Heat-bath dynamics of sequences of 5 letters with forbidden neighbours

Each site of an infinite chain holds one of a, b, c, d, e. There may be no string ae, bd, cc, cd, ce, db, dc, dd, de, ea, ec, ed or ee. All allowed configurations have equal weight. At rate 1 each site is redrawn given all the others. Bound the generator's gap Δ in equilibrium.

All bounds are rounded outwards (lower ones down, upper ones up). The percentage width comes from the printed bounds, as does the percentage after “at least”, which is rounded down.

Minus the generator is H = Σhᵢ, with projectors hᵢ = 1 − (conditional average over site i). In each context, with a dot for that site, the odds of a:b:c:d:e are
1:1:1:1:0 in a·a
1:1:1:0:0 in a·b b·a
1:1:0:0:0 in a·c b·c c·a c·b c·c
1:1:1:0:1 in b·b
Elsewhere its value is forced.
The moves connect all fillings of 3 or more sites, so only constants are invariant.

H² is H plus anticommutators, and only nearby ones can be negative. They obey {hᵢ,hⱼ} ≥ −c(hᵢ + hⱼ), with c the largest canonical correlation below 1 between the two sites, given the rest. The leading cases, one for each nonzero value:
context | joint weights | c²
a··a | [[1,1,1,1,0], [1,1,1,0,0], [1,1,0,0,0], [1,0,0,0,0], [0,0,0,0,0]] | (16x − 1)(9x − 1)(4x − 1) = 0, x = 1/4
a··c | [[1,1,0,0,0], [1,1,0,0,0], [1,1,0,0,0], [1,0,0,0,0], [0,0,0,0,0]] | 1/8
So c ≤ 1/2: H² ≥ (1 − 2c)H just fails.

The transfer matrix on a, b, c, d, e is [[1,1,1,1,0], [1,1,1,0,1], [1,1,0,0,0], [1,0,0,0,0], [0,1,0,0,0]]. From (x + 1)²x(x − 1)(x − 3) = 0 its top eigenvalue is 3, with eigenvector (3, 3, 2, 1, 1). So P(aa) = 1/8, P(ab) = 1/8, P(ac) = 1/12, P(ad) = 1/24, P(ba) = 1/8, P(bb) = 1/8, P(bc) = 1/12, P(be) = 1/24, P(ca) = 1/12, P(cb) = 1/12, P(da) = 1/24, P(eb) = 1/24.

Upper bounds. A test function Σₓe^(ikx)uₓ gives Δ ≤ f/S, its Dirichlet form over its variance, per site. Below, [w] is 1 where the string w occurs and 0 elsewhere. For u = [a] − [d] at k = π, f sums probability × rate × |change|² over one direction of each move that contributes: (d→a) 1/24 × 1/4 × 4; (d→b) 1/24 × 1/4 × 1; (d→c) 1/24 × 1/4 × 1; (e→a) 1/24 × 1/4 × 1; a(b→a)a 1/24 × 1/4 × 1; a(b→a)b 1/24 × 1/3 × 1; a(b→a)c 1/36 × 1/2 × 1; a(c→a)a 1/24 × 1/4 × 1; a(c→a)b 1/24 × 1/3 × 1; b(b→a)a 1/24 × 1/3 × 1; b(b→a)b 1/24 × 1/4 × 1; b(b→a)c 1/36 × 1/2 × 1; b(c→a)a 1/24 × 1/3 × 1; b(c→a)b 1/24 × 1/4 × 1; c(b→a)a 1/36 × 1/2 × 1; c(b→a)b 1/36 × 1/2 × 1; c(b→a)c 1/54 × 1/2 × 1. S is the Fourier sum of the covariances at all distances. The best few distinct bounds from each length of string, with k the best multiple of π/2 or π/3 for each u:
u | mean | covariance at distance 0, 1, … | k | S | f | Δ ≤
[a] | 3/8 | 15/64, −1/64, 5/192 | π | 21/64 | 79/432 | 316/567
[c] | 1/6 | 5/36, −1/36, 1/108 | π | 2/9 | 17/144 | 17/32
[a] − [c] | 5/24 | 287/576, −49/576, 85/1728 | π | 461/576 | 43/108 | 0.498
[a] − [d] | 1/3 | 11/36, −5/72, 7/216 | π | 77/144 | 203/864 | 29/66
[ac] | 1/12 | 11/144, −1/144, 1/432 | π | 7/72 | 83/864 | 83/84
[ad] | 1/24 | 23/576, −1/576, 5/1728 | π | 29/576 | 1/32 | 18/29
Optimizing u on 2, 3, 4 sites (7, 26, 74 parameters, 0.05 s) gives Δ ≤ 0.369, 0.3476, 0.3471 at k = π.

Lower bounds. Let εₘ be the least nonzero level of m consecutive terms with the worst fixed boundary. Terms more than 1 apart commute, so their products are ≥ 0, and ‖h‖ ≤ 1. Squaring the block and adding its translates, as Knabe did, then gives Δ ≥ (mεₘ − 1)/(m − 1). Gosset and Mozgunov's weights j(m + 1 − j) on the terms give (35/32)(ε₅ − 1/7) at m = 5. A semidefinite program also finds a γ for which H² − γH splits into positive m-term pieces and positive distant products, so Δ ≥ γ.
m | largest matrix | εₘ ≥ | that boundary | Knabe | Gosset–Mozgunov | unknowns in the program | γ | seconds
2 | 10 | 1/2 | a…a | none | none | 23 | 0.0339 | 0.08
3 | 31 | 0.4176 | a…a | 0.1264 | 0.163 | 310 | 0.312 | 0.3
4 | 91 | 0.4062 | a…a | 0.208 | 0.245 | 3113 | 0.3420 | 9.8
5 | 274 | 0.3803 | a…a | 0.225 | 0.259 | – | not run | 0.4

So 0.3420 ≤ Δ ≤ 0.3471, a width of 1.5% of the upper bound. The level ε₅ exceeds Δ by at least 9.5%.